Do 6fσ and 6gπ cross in ClC²²⁺?

An electron in ℝ³ has H = −½Δ − 17/r_A − 6/r_B in atomic units, with A and B fixed R apart. In ξ = (r_A+r_B)/R and η = (r_B−r_A)/R, the level 6fσ has axial angular momentum m = 0, 2 nodes in ξ and 3 nodes in η, and 6gπ has m = 1, one node in ξ and 3 nodes in η (the names are those of the united atom). Are their energies E(R) ever equal?

Bounds are rounded outwards (lower ones down, upper ones up). The column "apart by at least" and the percentage come from the printed bounds.

6fσ starts from charge 23's 6f as −529/72 − 1.586R². 3sσ, 4pσ, 5dσ and 6fσ never cross, so at large R they end at −289/18 (n = 3 on A), −289/32 (n = 4 on A), −289/50 (n = 5 on A) and −289/72 (n = 6 on A), 6fσ with parabolic numbers n₁ = 2, n₂ = 3. There it is about −289/72 − 6/R − 54/(17R²).
6gπ starts from charge 23's 6g as −529/72 − 0.6128R². 3pπ, 4dπ, 5fπ and 6gπ never cross, so at large R they end at −289/18 (n = 3 on A), −289/32 (n = 4 on A), −289/50 (n = 5 on A) and −289/72 (n = 6 on A), 6gπ with parabolic numbers n₁ = 1, n₂ = 3. There it is about −289/72 − 6/R − 108/(17R²).
These series put 6fσ lower at small R and 6gπ lower at large R.

With E = −2p²/R², 2r_Ar_B(H−E) is the sum of X = −∂(ξ²−1)∂ + m²/(ξ²−1) + p²(ξ²−1) − 23Rξ on ξ > 1 and Y = −∂(1−η²)∂ + m²/(1−η²) + p²(1−η²) − 11Rη on |η| < 1. 6fσ pairs X's third eigenvalue α with Y's fourth β, and 6gπ the second with the fourth. As α + β grows with p and vanishes at the level, a level is above a trial energy exactly when its α + β > 0 there. On Laguerre and Legendre series, X and Y are diagonal plus a sum of squares. Dropping the squares beyond a cut gives exact floors under α and β, and zeroing the coefficients beyond it gives ceilings.
At R = 1.2 and p = 2.45, 6fσ has α ≤ −17.0 and β ≤ 16.8, so α + β ≤ −0.2; 6gπ has α ≥ −23.1 and β ≥ 24.0, so α + β ≥ 0.9. So 6fσ < −2(2.45/1.2)² < 6gπ.
At R = 2 and p = 3.9, 6fσ has α ≥ −23.3 and β ≥ 24.5, so α + β ≥ 1.2; 6gπ has α ≤ −31.3 and β ≤ 30.8, so α + β ≤ −0.5. So 6gπ < −2(3.9/2)² < 6fσ.
Hence they cross between 1.2 and 2. At 2, cuts at N Laguerre and L Legendre terms give:
N | L | 6gπ | 6fσ | apart by at least | time
4 | 5 | [−9.67, −7.24] | [−8.75, −6.93] | overlap | 10 ms
4 | 7 | [−8.03, −7.69] | [−7.59, −7.26] | 0.1 | 10 ms
5 | 9 | [−7.747, −7.738] | [−7.390, −7.377] | 0.348 | 10 ms
5 | 11 | [−7.740, −7.739] | [−7.381, −7.378] | 0.358 | 10 ms

Bisecting [1.2, 2], with cuts that enclose each level to 1/30 of their difference before rounding:
R | 6fσ | 6gπ | lower | N, L (each the larger of the two levels')
1.5 | [−8.074, −8.071] | [−8.010, −8.008] | 6fσ | 6, 9
1.8 | [−7.66, −7.65] | [−7.89, −7.87] | 6gπ | 5, 10
1.6 | [−7.937, −7.936] | [−7.978, −7.977] | 6gπ | 6, 10
1.55 | [−8.005, −8.004] | [−7.995, −7.994] | 6fσ | 6, 10
1.58 | [−7.964, −7.963] | [−7.985, −7.984] | 6gπ | 6, 10
1.56 | [−7.99114, −7.99113] | [−7.99130, −7.99129] | 6gπ | 6, 12
1.555 | [−7.9981, −7.9979] | [−7.9930, −7.9929] | 6fσ | 6, 10
A crossing lies in [1.555, 1.56], a range of 0.32%. The product RE falls as R grows, by the virial theorem, so the energy there is between 1.56×(−7.9912)/1.555 ≥ −8.017 and 1.555×(−7.9979)/1.56 ≤ −7.972, using long cuts for 6fσ's floor at 1.56 and its ceiling at 1.555.

There, uncertified, 6fσ has kinetic energy 5.87, ⟨ξ⟩ = 1.85 and ⟨η⟩ = −0.44 in its eigenfunctions of X and Y, and 6gπ has 7.48, 1.80 and −0.19, so the slopes differ by 1.61/1.56 ≈ 1.0.

Since RE falls, on a stretch [x, y] the difference 6fσ − 6gπ is at least (y × 6fσ's floor at y − x × 6gπ's ceiling at x)/y:
on [3.67, 4], (3.67×6.19 − 4×5.61)/4 ≥ 0.0693;
on [3.29, 3.67], (3.29×6.52 − 3.67×5.77)/3.67 ≥ 0.0749;
on [2.9, 3.29], (2.9×6.89 − 3.29×6)/3.29 ≥ 0.0732;
on [2.57, 2.9], (2.57×7.22 − 2.9×6.33)/2.9 ≥ 0.0684;
on [2.33, 2.57], (2.33×7.45 − 2.57×6.67)/2.57 ≥ 0.0842;
on [2.16, 2.33], (2.16×7.6 − 2.33×6.95)/2.33 ≥ 0.0954;
on [2.03, 2.16], (2.03×7.71 − 2.16×7.17)/2.16 ≥ 0.0759;
on [2, 2.03], (2×7.73 − 2.03×7.34)/2.03 ≥ 0.275.
That excludes a crossing from 2 to 4.